Ground-state energy of a 1:1 mixture of vortices with Z = 1 and 3 in 2 dimensions

Classical vortices of the species P and Q, with charges Z = 1 and 3, fill a plane in the proportions 1:1. The pair energy is −Z_i Z_j ln r. A rigid background of charge density −1 neutralizes them, so a formula unit takes the area 4. Bound E₀, the infimum of the energy per formula unit PQ over all periodic arrangements, with any cell.

Bounds are rounded outwards (lower ones down, upper ones up). Gaps and other differences come from the printed bounds.

Spread each charge over a disc of radius a. That can only lower the repulsions, and the smeared system's field energy is nonnegative. Undoing the self-energy and the change in the background's attraction leaves (Z²/2)(ln a − 1/4) − πZa²/4 per particle (Onsager, Lieb and Narnhofer). With one radius for all, the best area is ΣZ²/ΣZ = 10/4, so a = 0.8921 and E₀ ≥ −4.322 (bounds use the unrounded a). It's better to let each cover just the background that it neutralizes, which gives Z²(½ ln a − 3/8):
species | a | bound per particle | number
P | 0.56419 | −0.661183 | 1
Q | 0.97721 | −3.478765 | 1
The sum is E₀ ≥ −4.13995.

Neutral crystals can coexist as thick slabs, and their energies add. The table gives Ewald energies per particle. It has the pure crystals and the best compounds tried (overall or for this composition), whose free parameters are tuned within a range.
formula | structure type | if unmixed | change | value, at most
P | triangular | – | – | −0.6605587
Q | triangular | – | – | −3.4731507
PQ | checkerboard | −2.0668547 | 0.0035 | −2.0633247
PQ | alternating rows (b/a = 1.3) | −2.0668547 | 0.020 | −2.0472845
PQ | honeycomb | −2.0668547 | 0.085 | −1.9819052
PQ₂ | double rows (b/a = 3.78) | −2.5356200 | 0.0037 | −2.5319360
P₂Q | double rows (b/a = 2.75) | −1.5980894 | −0.00034 | −1.5984320
P₄Q | squares in squares | −1.2230771 | 0.0028 | −1.2203009
The lowest combination with the right composition is (1/2) Q + (1/2) P₂Q, with E ≤ −4.13422. Here P₂Q is c2mm with a = 1.907 and b/a = 2.75, P at (0, 0.289), Q at (0, 0). This state is 0.00573 above the better smearing bound. Overlaps account (from unrounded values) for 2.9% (P–P), 4.3% (P–Q) and 6.4% (Q–Q), and field energy for the rest.

More generally, replace each pair energy by a smooth h_ij(r) that is no larger. If the matrix of Fourier transforms ĥ_ij(k) is positive semidefinite, the sum of h over all pairs and self-pairs is a sum of squares over k, so keeping k = 0 alone gives E₀ ≥ [Σ n_i n_j ∫(h_ij − v_ij)/4 − Σ n_i h_ii(0)]/2, where n = 1, 1 and v_ij is the true pair energy. A semidefinite program takes h_ij as a Gaussian-smoothed pair energy plus a polynomial in r² times a Gaussian, and interval arithmetic verifies it. Its dual is the relaxed optimum, a set of neighbour shells (uncertified, and counted only above 0.02 neighbours) that no crystal need have. The uniform discs aren't among these functions, which is why a low degree can do worse. The table has the nearest shell of each kind of pair. Gaps are relative to ΣZ² = 10, the coupling of a formula unit.
method | P around P | Q around P | Q around Q | lower bound | gap | seconds (per Gaussian width)
one radius | – | – | – | −4.322 | 1.9% | –
own radii | – | – | – | −4.13995 | 0.057% | –
degree 3 | 5.21 at 1.12 | 1.52 at 1.51 | 5.81 at 1.91 | −4.1531 | 0.19% | 0.6
degree 7 | 2.01 at 1.07 | 3.14 at 1.48 | 4.02 at 1.88 | −4.13755 | 0.033% | 0.98
degree 15 | 1.44 at 1.06 | 3.48 at 1.47 | 3.67 at 1.88 | −4.13577 | 0.016% | 1.6
degree 25 | 1.42 at 1.06 | 3.49 at 1.47 | 3.67 at 1.88 | −4.13575 | 0.015% | 3.4
So −4.13575 ≤ E₀ ≤ −4.13422. For comparison, Q has 6 Q around Q at 1.86; P₂Q has 2 P around P at 1.04, 2 Q around P at 1.46 and 2 Q around Q at 1.91.

Do the species mix? For one species with Z = 1 at density 1, the same method proves an energy ε of at least −0.66055872 per particle. By scaling, a fully separated state, whatever its crystals, has E ≥ Σ n Z²(ε + ¼ ln Z) ≥ −4.13371, and the pure crystals above give E ≤ −4.13370. The combination above is lower, so mixing saves between 0.00051 and 0.00205 per formula unit.